Ground state of a quantum graph with three independent loops and nine Dirichlet ends

The wires are AB, AC, AD, BE, CE, DF, EG, EJ, FI, GH, IJ, IK, IL, KL, AO, BO, CO, DO, FO, GO, JO, KO, LO of length 1. On each, the Hamiltonian is −d²/dx². At an end marked O, ψ = 0. At the vertices A to L, ψ is continuous and its outgoing slopes add up to zero. Bound the lowest level λ₁.

Bounds are rounded outwards (lower ones down, upper ones up), and the tabulated energies are rounded up. Gaps come from the printed bounds.

The total length is 23, and cutting GH would isolate a part from O, so rearrangement onto an interval with one free end gives λ₁ ≥ π²/2116 ≥ 0.00466.

The torsion function w solves −w″ = 1. Its vertex values, named after the vertices, obey Σ(own − neighbour's)/ℓ = Σℓ/2, summed over a vertex's wires, of lengths ℓ:

4A − B − C − D = 2
−2A + 6B − 2E = 3
−2A + 6C − 2E = 3
−2A + 6D − 2F = 3
−B − C + 4E − G − J = 2
−2D + 6F − 2I = 3
−2E + 6G − 2H = 3
−2G + 2H = 1
−F + 4I − J − K − L = 2
−2E − 2I + 6J = 3
−2I + 6K − 2L = 3
−2I − 2K + 6L = 3

So (A, B, C, D, E, F, G, H, I, J, K, L) = (803, 832, 832, 736, 1084, 796, 948, 1151, 1043, 912, 826, 826)/406.

wire | ℓ | w, with x from the first end | maximum | ∫w | ∫w²
AB | 1 | 803/406 + 4x/7 − x²/2 | 2.141 at x = 4/7 | 2.097 | 4.399
AC | 1 | 803/406 + 4x/7 − x²/2 | 2.141 at x = 4/7 | 2.097 | 4.399
AD | 1 | 803/406 + 68x/203 − x²/2 | 2.034 at x = 68/203 | 1.979 | 3.919
BE | 1 | 416/203 + 65x/58 − x²/2 | 2.670 at E | 2.443 | 6.001
CE | 1 | 416/203 + 65x/58 − x²/2 | 2.670 at E | 2.443 | 6.001
DF | 1 | 368/203 + 263x/406 − x²/2 | 2.023 at x = 263/406 | 1.970 | 3.884
EG | 1 | 542/203 + 67x/406 − x²/2 | 2.684 at x = 67/406 | 2.586 | 6.697
EJ | 1 | 542/203 + 31x/406 − x²/2 | 2.673 at x = 31/406 | 2.541 | 6.475
FI | 1 | 398/203 + 225x/203 − x²/2 | 2.569 at I | 2.348 | 5.546
GH | 1 | 474/203 + x − x²/2 | 2.835 at H | 2.668 | 7.142
IJ | 1 | 149/58 + 36x/203 − x²/2 | 2.585 at x = 36/203 | 2.491 | 6.215
IK | 1 | 149/58 − x/29 − x²/2 | 2.569 at I | 2.385 | 5.714
IL | 1 | 149/58 − x/29 − x²/2 | 2.569 at I | 2.385 | 5.714
KL | 1 | 59/29 + x/2 − x²/2 | 2.159 at x = 1/2 | 2.118 | 4.487
AO | 1 | 803/406 − 300x/203 − x²/2 | 1.978 at A | 1.072 | 1.477
BO | 1 | 416/203 − 629x/406 − x²/2 | 2.049 at B | 1.108 | 1.579
CO | 1 | 416/203 − 629x/406 − x²/2 | 2.049 at C | 1.108 | 1.579
DO | 1 | 368/203 − 533x/406 − x²/2 | 1.813 at D | 0.990 | 1.255
FO | 1 | 398/203 − 593x/406 − x²/2 | 1.961 at F | 1.064 | 1.453
GO | 1 | 474/203 − 745x/406 − x²/2 | 2.335 at G | 1.251 | 2.020
JO | 1 | 456/203 − 709x/406 − x²/2 | 2.246 at J | 1.206 | 1.877
KO | 1 | 59/29 − 89x/58 − x²/2 | 59/29 at K | 1.101 | 1.558
LO | 1 | 59/29 − 89x/58 − x²/2 | 59/29 at L | 1.101 | 1.558

For a positive function, the least value of −w″/w is a lower bound (Barta), so λ₁ ≥ 1/max w ≥ 0.3527. As a trial state, w gives λ₁ ≤ ∫w/∫w² ≈ 42.55/90.95, at most 0.4679.

Grounding one more vertex (ψ = 0 there) gives a lowest level of at most λ₂. The new torsion function peaks at 2.559 for A, 2.422 for B, 2.422 for C, 2.738 for D, 2.162 for E, 2.751 for F, 2.437 for G, 2.512 for H, 2.637 for I, 2.412 for J, 2.763 for K and 2.763 for L. With E grounded it has A = 1323/974, B = 464/487, C = 464/487, D = 744/487, F = 840/487, G = 1, H = 3/2, I = 2091/974, J = 592/487, K = 888/487, L = 888/487 and peaks on IK and on IL, so Barta gives λ₂ ≥ 0.462.

With more digits, the energy of w is 42.551/90.948 ≈ 0.4679, and its variance is 23/90.948 − 0.4679² ≈ 0.0340. Temple's inequality needs λ₂ above that energy, so 0.462 is of no use with w. Each further step solves −v″ = w and replaces w by v. The table gives its energy and variance, and Temple's bound both with λ₂ ≥ 0.462 and with λ₂ ≥ 0.677, which an exact count of levels proves.

step | upper | variance | lower, with 0.462 | with 0.677 | smaller gap/upper | time so far
1 | 0.4679 | 0.0340 | no bound | 0.3052 | 35% | <1 ms
2 | 0.461497 | 0.0006245 | no bound | 0.4585 | 0.65% | 3 ms
3 | 0.46056722 | 0.00014672 | 0.35816 | 0.45988 | 0.15% | 5 ms
4 | 0.4602862 | 4.767×10⁻⁵ | 0.43247 | 0.46006 | 0.049% | 8 ms